Two strictly correlated electrons in a Gaussian dot with a dome-shaped core

In the continuous plane, two electrons have a density ρ that is the sum of a part ∝ (1 − r²/4) for r < 2, holding 1, and a part ∝ exp(−r²/25), holding 1. Pairs at distance d repel with w = 1/d. V is the least mean repulsion of any plan, a joint distribution of the two positions with density ρ.

Bounds on the repulsion are rounded outwards (lower ones down, upper ones up). Gaps come from the printed numbers.

The distance is at most r₁ + r₂, with equality on opposite sides of the centre. Its mean is therefore at most ∫rρ ≈ 1·(16/15) + 1·4.431 ≈ 5.498, and as w is falling and convex, V ≥ w(∫rρ) ≥ 0.181. Placing the second electron at −r₁ gives V ≤ ∫ρ/(4r) ≤ 0.422. Convexity also makes it best to match small radii with large ones, since swapping partners brings two distances closer together whenever one pair has both larger radii. With N(r) the mean number within r, the optimal plan has N(r₁) = t and N(r₂) = 2 − t, for t uniform in (0, 1). The two radii meet at r = 1.65.

To bound its energy, cut t into K equal slices. Since w is convex, a pair's mean repulsion in a slice is at least w at its mean distance (Jensen), and at most the chord of w there, drawn across all distances that the positions' ranges allow (w at the least, if they are unbounded). For K = 5, with the chords from unrounded radii:
t | inner radius | outer radius | mean distance | repulsion ≥ | ≤
0 to 0.2 | 0 to 0.623 | 6.34 to ∞ | 0.4113 + 7.956 | 0.1195 | 0.1577
0.2 to 0.4 | 0.623 to 0.905 | 4.79 to 6.34 | 0.7700 + 5.512 | 0.1591 | 0.1627
0.4 to 0.6 | 0.905 to 1.15 | 3.57 to 4.79 | 1.027 + 4.168 | 0.1924 | 0.1963
0.6 to 0.8 | 1.15 to 1.38 | 2.36 to 3.57 | 1.263 + 2.980 | 0.2356 | 0.2428
0.8 to 1 | 1.38 to 1.65 | 1.65 to 2.36 | 1.5095 + 1.8916 | 0.2940 | 0.2995

Averaging over the slices, with the last upper bound standing for V in gap/V:
K | V ≥ | V ≤ | gap/V | time
1 | 0.181 | 0.607 | 212% | <0.01 s
2 | 0.195 | 0.263 | 34% | <0.01 s
5 | 0.20012 | 0.21180 | 5.8% | <0.01 s
20 | 0.20104 | 0.20221 | 0.58% | 0.02 s
100 | 0.201132 | 0.201240 | 0.054% | 0.08 s
500 | 0.2011393 | 0.2011521 | 0.0064% | 0.4 s

The dual certificate is the Kantorovich potential u, with u′(r) = w′(r + f), where f is the partner's radius, and u(∞) = 0. Then u(r₁) + u(r₂) − w(d) is greatest on the plan, where it equals 0.424, so V = ∫ρu − 0.424. Uncertified values:
r | N(r) | f | w(r + f) | u(r) | u(f)
0.14 | 0.011 | 10.67 | 0.093 | 0.423 | 0.093
0.31 | 0.051 | 8.62 | 0.112 | 0.422 | 0.115
0.54 | 0.152 | 6.86 | 0.135 | 0.418 | 0.141
0.77 | 0.298 | 5.50 | 0.159 | 0.413 | 0.171
0.97 | 0.452 | 4.46 | 0.184 | 0.407 | 0.201
1.1 | 0.561 | 3.80 | 0.204 | 0.402 | 0.226
1.3 | 0.732 | 2.79 | 0.244 | 0.392 | 0.276
1.5 | 0.895 | 1.85 | 0.299 | 0.377 | 0.346
1.7 | 1.032 | 1.60 | 0.303 | 0.359 | 0.368
3 | 1.302 | 1.26 | 0.235 | 0.264 | 0.395
4.8 | 1.602 | 0.903 | 0.175 | 0.190 | 0.409
6.9 | 1.851 | 0.534 | 0.135 | 0.141 | 0.418